A Landau-level droplet of 20 bosons at L = 14 with Coulomb repulsion: bounds from pair numbers

20 bosons in the plane are restricted to one Landau level, with orbitals of angular momentum 0, 1, 2, … and total angular momentum L = 14, which leaves 135 states. A pair of relative angular momentum m (even) has the energy V_m = (2m − 1)!!/(2m)!!, which is 1/r in the lowest level, scaled. Bound the least interaction energy E.

After allowing for any numerical error, bounds are rounded outwards (lower ones down, upper ones up).

The energy is Σ V_m n_m, where n_m ≥ 0 is the mean number of pairs with that m, so conditions on the n_m bound it from below. The m of the 190 pairs sum to 20/2 times the part of L that isn't in the centre of mass, so Σ m n_m ≤ 20·14/2 = 140, a mean m ≤ 14/19. The optimum, on the convex hull of V_m, is n₀ = 120 and n₂ = 70, with V₀ = 1 and V₂ = 3/8, so E ≥ 120·1 + 70·(3/8) → 146.25.

The guiding-centre structure factor at wave number √x is a mean square. Averaged over directions, that says S(x) = 10 exp(x/2) + Σ n_m L_m(x) ≥ 0, with Laguerre's L_m. That optimum satisfies this at all 19 points tried, so nothing is gained.

From above, the best single configuration, in the orbitals 0¹³ 2⁷ (exponents are occupations), has n₀, n₂, …, n₁₄ ≈ 131.38, 50.75, 7.88, 0, 0, 0, 0, 0 and, from all its unrounded n_m, E ≤ 152.56. Diagonalization gives 120.00, 70.00, 0, 0, 0, 0, 0, 0 and E ≤ 146.26. So the pair bound is already sharp, to within 10⁻⁶ before rounding.

For L = 11 to 16, the best of these methods, rerun at each L, put E in [155.62, 155.63], [152.50, 152.51], [149.37, 149.38], [146.25, 146.26], [143.12, 143.13], [140.00, 140.01]. So it falls strictly on reaching L = 12, 13, 14, 15 and 16, where the lowest state can't be a centre-of-mass excitation.